Order of two Bloch levels at L in a hexagonal lattice with space group P6̄2m

A particle in the infinite continuum has H = −∇² + V, with

V = 0.3 C₁ − 0.1 C₂ − 0.05 C₃
C₁ = cos z
C₂ = [cos x + cos y + cos(x − y)] cos z
C₃ = [sin(2x − y) − sin(x − 2y) − sin(x + y)] cos z

The coordinates are the phases bᵢ·r of the cell's reciprocal basis, so ∇² = ∂x² + ∂x∂y + ∂y² + 0.25∂z², with energies in units of ħ²b₁²/2m. Reciprocal vectors G = (h, j, l) have integer entries, and |G|² = h² + hj + j² + 0.25l².

At Bloch vector k = (1/2, 0, 1/2), sector A is even under (x, y, z) → (−x, −x + y, z) and (x, y, −z). Sector B is odd under (−x, −x + y, z) and (x, y, −z). Bound their lowest levels, E_A and E_B, and Δ = E_B − E_A.

Bounds are rounded outwards (lower ones down, upper ones up), and each term in a sum's upper bound is rounded up. Percentages, and bounds on Δ for this V, come from the printed numbers.

Term by term V ≥ −(0.3×1 + 0.1×3 + 0.05×3) = −0.75, and subdividing the cell proves V ≥ v = −0.469.

Sector A has symmetrized waves of kinetic energy 0.3125, 0.8125, 0.8125, …, of which 14 are needed.

function | kinetic energy t | mean square
f₁ = cos(x/2) cos(z/2) | 0.3125 | 1/4
f₂ = cos(x/2) cos(3z/2) | 0.8125 | 1/4
f₃ = cos(x/2 − y) cos(z/2) | 0.8125 | 1/4
f₄ = cos(x/2 − y) cos(3z/2) | 1.3125 | 1/4
f₅ = cos(3x/2 − y) cos(z/2) + cos(x/2 + y) cos(z/2) | 1.8125 | 1/2
f₆ = sin(3x/2 − y) cos(z/2) − sin(x/2 + y) cos(z/2) | 1.8125 | 1/2
f₇ = cos(3x/2) cos(z/2) | 2.3125 | 1/4
f₈ = cos(3x/2 − y) cos(3z/2) + cos(x/2 + y) cos(3z/2) | 2.3125 | 1/2
f₉ = sin(3x/2 − y) cos(3z/2) − sin(x/2 + y) cos(3z/2) | 2.3125 | 1/2
f₁₀ = cos(3x/2) cos(3z/2) | 2.8125 | 1/4
f₁₁ = sin(3x/2 − 2y) cos(z/2) + sin(x/2 − 2y) cos(z/2) | 3.3125 | 1/2
f₁₂ = sin(3x/2 − 2y) cos(3z/2) + sin(x/2 − 2y) cos(3z/2) | 3.8125 | 1/2
f₁₃ = sin(5x/2 − y) cos(z/2) − sin(3x/2 + y) cos(z/2) | 4.8125 | 1/2
f₁₄ = sin(5x/2 − y) cos(3z/2) − sin(3x/2 + y) cos(3z/2) | 5.3125 | 1/2

C₁f₁ = (1/2) f₁ + (1/2) f₂
C₂f₁ = (1/4) f₁ + (1/4) f₂ + (1/2) f₃ + (1/2) f₄ + (1/4) f₅ + (1/4) f₇ + (1/4) f₈ + (1/4) f₁₀
C₃f₁ = (1/4) f₆ + (1/4) f₉ − (1/4) f₁₁ − (1/4) f₁₂ + (1/4) f₁₃ + (1/4) f₁₄
Vf₁ = 0.125 f₁ + 0.125 f₂ − 0.05 f₃ − 0.05 f₄ − 0.025 f₅ − 0.0125 f₆ − 0.025 f₇ − 0.025 f₈ − 0.0125 f₉ − 0.025 f₁₀ + 0.0125 f₁₁ + 0.0125 f₁₂ − 0.0125 f₁₃ − 0.0125 f₁₄

So f₁ has energy θ = 0.3125 + 0.125 = 0.4375, and squared couplings (after normalization) w₂ = 0.125² = 0.015625, w₃ = 0.05² = 0.0025, w₄ = 0.05² = 0.0025, w₅ = 0.025²×2 = 0.00125, w₆ = 0.0125²×2 = 0.0003125, w₇ = 0.025² = 0.000625, w₈ = 0.025²×2 = 0.00125, w₉ = 0.0125²×2 = 0.0003125, w₁₀ = 0.025² = 0.000625, w₁₁ = 0.0125²×2 = 0.0003125, w₁₂ = 0.0125²×2 = 0.0003125, w₁₃ = 0.0125²×2 = 0.0003125 and w₁₄ = 0.0125²×2 = 0.0003125. W = V − v is nonnegative with mean 0.594 in f₁, so Cauchy–Schwarz gives W ≥ |Wf₁⟩⟨Wf₁|/⟨f₁, Wf₁⟩ (Aronszajn). This rank-one term lifts the lowest level of −∇² + v from −0.1565 to at least E, for any E between that and the next level, 0.3435, at which Σ w/(t + v − E) ≤ 0.594²/(E + 0.1565) − 0.594. At E = 0.26 the left side is 0.018125/0.0835 + 0.0025/0.5835 + 0.0015625/1.0835 + 0.0021875/1.5835 + 0.000625/2.0835 + 0.0003125/2.5835 + 0.0003125/3.0835 + 0.0003125/4.0835 + 0.0003125/4.5835 ≤ 0.218 + 0.005 + 0.002 + 0.002 + 0.001 + 0.001 + 0.001 + 0.001 + 0.001 = 0.232 and the right is at least 0.253, so E_A ≥ 0.26. V averages 0 in f₂, so f₁ + u f₂ has energy (0.4375 + 0.25 u + 0.8125 u²)/(1 + u²), and u = −0.3 gives E_A ≤ 0.40.

Sector B starts at t = 0.3125, 0.8125, 1.8125, …, of which twelve are needed.

function | t | mean square
g₁ = sin(x/2) sin(z/2) | 0.3125 | 1/4
g₂ = sin(x/2) sin(3z/2) | 0.8125 | 1/4
g₃ = sin(3x/2 − y) sin(z/2) + sin(x/2 + y) sin(z/2) | 1.8125 | 1/2
g₄ = cos(3x/2 − y) sin(z/2) − cos(x/2 + y) sin(z/2) | 1.8125 | 1/2
g₅ = sin(3x/2) sin(z/2) | 2.3125 | 1/4
g₆ = sin(3x/2 − y) sin(3z/2) + sin(x/2 + y) sin(3z/2) | 2.3125 | 1/2
g₇ = cos(3x/2 − y) sin(3z/2) − cos(x/2 + y) sin(3z/2) | 2.3125 | 1/2
g₈ = sin(3x/2) sin(3z/2) | 2.8125 | 1/4
g₉ = cos(3x/2 − 2y) sin(z/2) − cos(x/2 − 2y) sin(z/2) | 3.3125 | 1/2
g₁₀ = cos(3x/2 − 2y) sin(3z/2) − cos(x/2 − 2y) sin(3z/2) | 3.8125 | 1/2
g₁₁ = cos(5x/2 − y) sin(z/2) − cos(3x/2 + y) sin(z/2) | 4.8125 | 1/2
g₁₂ = cos(5x/2 − y) sin(3z/2) − cos(3x/2 + y) sin(3z/2) | 5.3125 | 1/2

C₁g₁ = −(1/2) g₁ + (1/2) g₂
C₂g₁ = (1/4) g₁ − (1/4) g₂ − (1/4) g₃ − (1/4) g₅ + (1/4) g₆ + (1/4) g₈
C₃g₁ = −(1/4) g₄ + (1/4) g₇ − (1/4) g₉ + (1/4) g₁₀ + (1/4) g₁₁ − (1/4) g₁₂
Vg₁ = −0.175 g₁ + 0.175 g₂ + 0.025 g₃ + 0.0125 g₄ + 0.025 g₅ − 0.025 g₆ − 0.0125 g₇ − 0.025 g₈ + 0.0125 g₉ − 0.0125 g₁₀ − 0.0125 g₁₁ + 0.0125 g₁₂

Here θ = 0.3125 − 0.175 = 0.1375, and w₂ = 0.175² = 0.030625, w₃ = 0.025²×2 = 0.00125, w₄ = 0.0125²×2 = 0.0003125, w₅ = 0.025² = 0.000625, w₆ = 0.025²×2 = 0.00125, w₇ = 0.0125²×2 = 0.0003125, w₈ = 0.025² = 0.000625, w₉ = 0.0125²×2 = 0.0003125, w₁₀ = 0.0125²×2 = 0.0003125, w₁₁ = 0.0125²×2 = 0.0003125 and w₁₂ = 0.0125²×2 = 0.0003125. Now W has mean 0.294, and E = 0.05 lies between −0.1565 and 0.3435. The sum is 0.030625/0.2935 + 0.0015625/1.2935 + 0.0021875/1.7935 + 0.000625/2.2935 + 0.0003125/2.7935 + 0.0003125/3.2935 + 0.0003125/4.2935 + 0.0003125/4.7935 ≤ 0.105 + 0.002 + 0.002 + 0.001 + 0.001 + 0.001 + 0.001 + 0.001 = 0.114, against 0.294²/0.2065 − 0.294 ≥ 0.124, so E_B ≥ 0.05. V averages 0 in g₂, so g₁ + u g₂ has energy (0.1375 + 0.35 u + 0.8125 u²)/(1 + u²), and u = −0.24 gives E_B ≤ 0.10.

So far −0.35 ≤ Δ ≤ −0.16, which already puts B lower. Now let P project on a sector's n functions of least kinetic energy, listed above or not. Ritz's upper bound ignores the rest. Schur's lower bound keeps the couplings to them, but lowers V to −0.469 among them. Aronszajn's lowers W = V + 0.469 ≥ 0 to WP(PWP)⁻¹PW, and also bounds the second level, which Temple's inequality needs.

sector | n | Ritz (upper) | Schur | Aronszajn | Temple | (upper − best lower)/splitting | time
A | 1 | 0.44 | 0.24 | 0.26 | no bound | 60% | 7 ms
A | 4 | 0.3977 | 0.3898 | 0.3902 | 0.3770 | 2.5% | 4 ms
A | 9 | 0.3944 | 0.3922 | 0.3922 | 0.3846 | 0.73% | 6 ms
A | 20 | 0.39291 | 0.39266 | 0.39266 | 0.39073 | 0.083% | 8 ms
A | 46 | 0.39269588 | 0.39269492 | 0.39269493 | 0.39268021 | 0.00031% | 14 ms
B | 1 | 0.138 | 0.035 | 0.057 | 0.043 | 27% | 4 ms
B | 5 | 0.0924 | 0.0900 | 0.0901 | 0.0854 | 0.76% | 4 ms
B | 14 | 0.09067 | 0.09035 | 0.09035 | 0.08898 | 0.11% | 5 ms
B | 31 | 0.0903810 | 0.0903757 | 0.0903758 | 0.0903387 | 0.0017% | 8 ms

Hence −0.30232008 ≤ Δ ≤ −0.30231393, and B is lower. Among all the levels at this k (uncertified), E_A is band 3 and E_B is band 1.

First-order perturbation theory gives Δ = −0.3. Second order gives 0.4375 − 0.018125/0.5 − 0.0025/1 − 0.0015625/1.5 − 0.0021875/2 − 0.000625/2.5 − 0.0003125/3 − 0.0003125/3.5 − 0.0003125/4.5 − 0.0003125/5 ≈ 0.3960 for A, which is provably too high, by about 1.1% of |Δ|. For B it gives 0.1375 − 0.030625/0.5 − 0.0015625/1.5 − 0.0021875/2 − 0.000625/2.5 − 0.0003125/3 − 0.0003125/3.5 − 0.0003125/4.5 − 0.0003125/5 ≈ 0.0735, which is provably too low, by about 5.6% of |Δ|.

With λV in place of V, the two unrounded second-order sums predict Δ ≈ −0.3 λ − 0.0225 λ².

λ | predicted | certified Δ
−1 | 0.278 | [0.256, 0.257]
0.25 | −0.0764 | [−0.0761, −0.0760]
0.5 | −0.156 | [−0.153, −0.152]
1 | −0.323 | [−0.303, −0.302]
2 | −0.690 | [−0.561, −0.560]
4 | −1.56 | [−0.918, −0.917]